Ground state of a quantum graph with one independent loop and five Dirichlet ends

The wires are BC, CD, DG, FK, GI, KL, CO, DO of length 1; AB, BE, CF, EH, HJ, HK, EO, FO, GO of length 3. On each, the Hamiltonian is −d²/dx². At an end marked O, ψ = 0. At the vertices A to L, ψ is continuous and its outgoing slopes add up to zero. Bound the lowest level λ₁.

Bounds are rounded outwards (lower ones down, upper ones up), and the tabulated energies are rounded up. Gaps come from the printed bounds.

The total length is 35, and cutting AB, GI, HJ or KL would isolate a part from O, so rearrangement onto an interval with one free end gives λ₁ ≥ π²/4900 ≥ 0.00201.

The torsion function w solves −w″ = 1. Its vertex values, named after the vertices, obey Σ(own − neighbour's)/ℓ = Σℓ/2, summed over a vertex's wires, of lengths ℓ:

2A − 2B = 9
−2A + 10B − 6C − 2E = 21
−3B + 10C − 3D − F = 9
−2C + 6D − 2G = 3
−2B + 6E − 2H = 27
−2C + 10F − 6K = 21
−6D + 14G − 6I = 15
−2E + 6H − 2J − 2K = 27
−2G + 2I = 1
−2H + 2J = 9
−6F − 2H + 14K − 6L = 15
−2K + 2L = 1

So (A, B, C, D, E, F, G, H, I, J, K, L) = (13722, 10635, 6207, 3902, 13629, 12285, 4470, 20991, 4813, 24078, 16005, 16348)/686.

wire | ℓ | w, with x from the first end | maximum | ∫w | ∫w²
AB | 3 | 6861/343 − x²/2 | 20.00 at A | 55.5 | 1032.5
BC | 1 | 10635/686 − 4085x/686 − x²/2 | 15.50 at B | 12.4 | 156.2
BE | 3 | 10635/686 + 2027x/686 − x²/2 | 19.87 at x = 2027/686 | 55.3 | 1024.7
CD | 1 | 6207/686 − 981x/343 − x²/2 | 9.048 at C | 7.5 | 56.5
CF | 3 | 6207/686 + 3055x/686 − x²/2 | 17.91 at F | 42.7 | 627.3
DG | 1 | 1951/343 + 911x/686 − x²/2 | 6.516 at G | 6.2 | 38.3
EH | 3 | 1947/98 + 3483x/686 − x²/2 | 30.60 at H | 77.9 | 2054.5
FK | 1 | 1755/98 + 4063x/686 − x²/2 | 23.33 at K | 20.7 | 431.1
GI | 1 | 2235/343 + x − x²/2 | 7.016 at I | 6.8 | 46.9
HJ | 3 | 20991/686 + 3x − x²/2 | 35.10 at J | 100.8 | 3392.1
HK | 3 | 20991/686 − 633x/686 − x²/2 | 30.60 at H | 83.1 | 2317.9
KL | 1 | 16005/686 + x − x²/2 | 23.83 at L | 23.7 | 560.0
CO | 1 | 6207/686 − 2932x/343 − x²/2 | 9.048 at C | 4.6 | 28.1
DO | 1 | 1951/343 − 3559x/686 − x²/2 | 5.688 at D | 2.9 | 11.3
EO | 3 | 1947/98 − 251x/49 − x²/2 | 19.87 at E | 32.1 | 441.4
FO | 3 | 1755/98 − 219x/49 − x²/2 | 17.91 at F | 29.1 | 363.0
GO | 3 | 2235/343 − 461x/686 − x²/2 | 6.516 at G | 12.0 | 59.1

For a positive function, the least value of −w″/w is a lower bound (Barta), so λ₁ ≥ 1/max w ≥ 0.02849. As a trial state, w gives λ₁ ≤ ∫w/∫w² ≈ 573.3/12641, at most 0.04536.

Grounding one more vertex (ψ = 0 there) gives a lowest level of at most λ₂. The new torsion function peaks at 33.00 for A, 29.53 for B, 402/13 for C, 33.96 for D, 21.70 for E, 24.75 for F, 34.59 for G, 14.89 for H, 34.82 for I, 17.25 for J, 20.34 for K and 25.03 for L. With H grounded it has A = 63207/4246, B = 22050/2123, C = 2391/386, D = 853/193, E = 33807/4246, F = 18099/2123, G = 1074/193, I = 2341/386, J = 9/2, K = 18351/2123, L = 38825/4246 and peaks at A, so Barta gives λ₂ ≥ 0.0671.

With more digits, the energy of w is 573.325/12640.9 ≈ 0.045355, and its variance is 35/12640.9 − 0.045355² ≈ 0.0007117. Temple's bound is 0.045355 − 0.0007117/(0.0671 − 0.045355), so λ₁ ≥ 0.01262, no better than Barta's 0.02849. Each further step solves −v″ = w and replaces w by v. The table gives its energy and variance, and Temple's bound both with λ₂ ≥ 0.0671 and with λ₂ ≥ 0.121, which an exact count of levels proves.

step | upper | variance | lower, with 0.0671 | with 0.121 | smaller gap/upper | time so far
1 | 0.045355 | 0.0007117 | 0.01262 | 0.03594 | 21% | <1 ms
2 | 0.04243 | 2.45×10⁻⁵ | 0.04143 | 0.04211 | 0.75% | 2 ms
3 | 0.0422103 | 2.2×10⁻⁶ | 0.042121 | 0.042182 | 0.067% | 4 ms
4 | 0.0421871216 | 2.4604×10⁻⁷ | 0.0421772 | 0.0421839 | 0.0076% | 7 ms